Bounds on ground-state correlations in the t–J model on the diamond chain at n = 1/3

Spin-½ electrons move on an infinite one-dimensional lattice with sites A, B and C in each cell, and the operators c are projected so that no site is doubly occupied. Each cell's bonds, with the far end's cell offset in brackets, are A–B, A–C, B–A(1), C–A(1). Coordination numbers are 4 for A, and 2 for B and C.

  H = Σ_bonds [−t T_ij + J(S_i·S_j − (1/4) n_i n_j)],

with T_ij = Σ_σ (c†_iσ c_jσ + h.c.), n_i = n_i↑ + n_i↓ and S_i the spin at i. Here t = 1 and J = 1. There are n = 1/3 electrons per site, or 1 per cell, and e is the ground-state energy per site. What can be proved about ⟨n(A0) n(B0)⟩ and ⟨n(B0)⟩ and about other local means, in any ground state averaged over the translations and point symmetries of H? Sites are named by position, so B1 is site B of cell 1.

Bounds and proved ranges are rounded outwards (lower ends down, upper ends up), and a tiny safety margin can shift even round values. Percentages and ratios come from the printed numbers.

Averaging also over spin rotations changes none of the means bounded here. The state's expectation values (moments) have the given density, and obey four more kinds of constraint. Minimizing and maximizing a mean over all symmetric moments that do so is a semidefinite program, whose dual certifies the range.

Positivity: ⟨O†O⟩ ≥ 0 for every O on one bond, and for all linear combinations of the following. Operators are taken from windows: those of radius 0 to 7, counted in bonds, around the site A0 hold 1, 5, 7, 11, 13, 17, 19 and 23 sites. The largest supplies c_i. That of radius 3 supplies S_i; n_i; c†_i c_j; c_i c_j; ñ_i c_j; S_i c_j. Here a pair i, j is a bond; ñ_i = n_i − 2/3. Adjoints and all spin components are included. Positivity is also imposed for all O on the sites A0 B0 C0 A1 B1. These involve 829 moments and give e ≥ −0.7708.

Energy: a ground state lies below every trial state. Uncorrelated sites, filled at random, have energy −1/27. A Fermi sea with one fixed spin direction on each site (a net spin of 0.17 per site) gives e ≤ −0.6002. Matrix-product states of bond dimension 16, 40 and 100 give e ≤ −0.7485, −0.7506 and −0.7509. So the moments' energy is held below −0.7509.

Stationarity: ⟨[H, O]⟩ = 0 for every number-conserving O. A search among O of low degree gave twelve independent equations with no new moments, raising the bound to −0.7701. An example follows. We write S_ij = ½ c†_i σ c_j + h.c. (σ being the Pauli matrices).
O = Σ_σ c†_iσ c_jσ − h.c., with i = B1, j = A1, gives after merging equivalent terms
  −2⟨n(A1)⟩ + 2⟨n(B1)⟩ + ⟨T(B1,C1)⟩ − ⟨T(A1,A2)⟩ + ⟨T(B0,B1)⟩ + ⟨T(C0,B1)⟩ − 0.5⟨n(A1) T(B1,C1)⟩ + 0.25⟨n(B1) T(A1,C1)⟩ + 2⟨S(A1)·S(B1,C1)⟩ − ⟨S(B1)·S(A1,C1)⟩ − 0.25⟨n(A1) T(B1,A2)⟩ + 0.5⟨n(B1) T(A1,A2)⟩ + ⟨S(A1)·S(B1,A2)⟩ − 2⟨S(B1)·S(A1,A2)⟩ + 0.25⟨n(B0) T(A1,B1)⟩ − 0.5⟨n(A1) T(B0,B1)⟩ − ⟨S(B0)·S(A1,B1)⟩ + 2⟨S(A1)·S(B0,B1)⟩ + 0.25⟨n(C0) T(A1,B1)⟩ − 0.5⟨n(A1) T(C0,B1)⟩ − ⟨S(C0)·S(A1,B1)⟩ + 2⟨S(A1)·S(C0,B1)⟩ = 0.
Without stationarity, the moments found at the lowest and highest ⟨n(A0) n(B0)⟩ make it 0.15 and −0.10.

Stability: the state is a ground state of H − μN for some chemical potential μ, so ⟨O†[H − μN, O]⟩ ≥ 0. This is imposed for linear combinations of one-site operators from the window of radius 3. Since μ is unknown, they have to conserve N. For Hermitian O it is the sum rule ⟨[O, [H, O]]⟩ ≥ 0:
  O = n(A0) gives 4⟨T(A0,B0)⟩ ≥ 0;
  O = Sᶻ(A0) gives ⟨T(A0,B0)⟩ − (8/3)⟨S(A0)·S(B0)⟩ ≥ 0.

The table has the proved ranges as constraints are added, and then as some are weakened again.
constraints | ⟨n(A0) n(B0)⟩ | ⟨n(B0)⟩ | seconds
single bonds and energy | 0.0000 to 0.1284 | 0.0988 to 0.4012 | <0.1
positivity and energy | 0.0533 to 0.0950 | 0.2101 to 0.3207 | 6
+ stationarity | 0.0632 to 0.0922 | 0.2449 to 0.2889 | 6
+ stability | 0.0632 to 0.0922 | 0.2449 to 0.2889 | 6
all four, with the mean-field ceiling −0.6002 | 0.0351 to 0.1763 | 0.1821 to 0.3410 | 6
no energy ceiling | 0.0000 to 0.3334 | 0.1457 to 0.5001 | 5
no energy ceiling and no stability | 0.0000 to 0.3334 | 0.1447 to 0.5001 | 5
For ⟨n(A0) n(B0)⟩, stationarity narrows the range by 30%. With no ceiling it is 11 times as wide. For ⟨n(B0)⟩, stationarity narrows the range by 60%. With no ceiling it is 8.1 times as wide.

With all constraints, the proved ranges are these, beside uncertified values.
mean | bonds apart | proved range | best trial state | mean field
⟨n(B0)⟩ | 0 | 0.2449 to 0.2889 | 0.2701 | 0.2507
⟨n(A0)⟩ | 0 | 0.422 to 0.511 | 0.460 | 0.499
⟨T(A0,B0)⟩ | 1 | 0.486 to 0.521 | 0.502 | 0.450
⟨T(A0,A1)⟩ | 2 | 0.277 to 0.436 | 0.351 | 0.003
⟨T(B0,C1)⟩ | 2 | 0.224 to 0.340 | 0.282 | 0.001
⟨T(B0,C0)⟩ | 2 | 0.356 to 0.512 | 0.442 | 0.496
⟨S(A0)·S(B0)⟩ | 1 | −0.055 to −0.027 | −0.042 | 0.019
⟨S(B0)·S(B1)⟩ | 2 | −0.041 to 0.004 | −0.013 | 0.016
⟨S(A0)·S(A1)⟩ | 2 | −0.149 to −0.020 | −0.068 | 0.062
⟨S(B0)·S(C0)⟩ | 2 | −0.054 to −0.010 | −0.037 | 0.0003
⟨n(A0) n(B0)⟩ | 1 | 0.0632 to 0.0922 | 0.0776 | 0.0743
⟨n(B0) n(C1)⟩ | 2 | 0.028 to 0.087 | 0.060 | 0.063
⟨n(B0) n(C0)⟩ | 2 | 0.027 to 0.074 | 0.049 | 0.001
⟨n(A0) n(A1)⟩ | 2 | 0.146 to 0.260 | 0.199 | 0.249

The sign of the spin correlation is antiferromagnetic for ⟨S(A0)·S(B0)⟩, ⟨S(A0)·S(A1)⟩ and ⟨S(B0)·S(C0)⟩, and left open for ⟨S(B0)·S(B1)⟩. The ranges prove, for instance, ⟨n(A0)⟩ > ⟨n(B0)⟩, ⟨T(B0,C0)⟩ > ⟨T(B0,C1)⟩, ⟨n(A0) n(A1)⟩ > ⟨n(B0) n(C1)⟩ and ⟨n(A0) n(A1)⟩ > ⟨n(B0) n(C0)⟩. They exclude the mean-field value of 8 of these means. The energy itself is known to 2.7% of the 0.7139 gained over the uncorrelated sites: −0.7701 ≤ e ≤ −0.7509.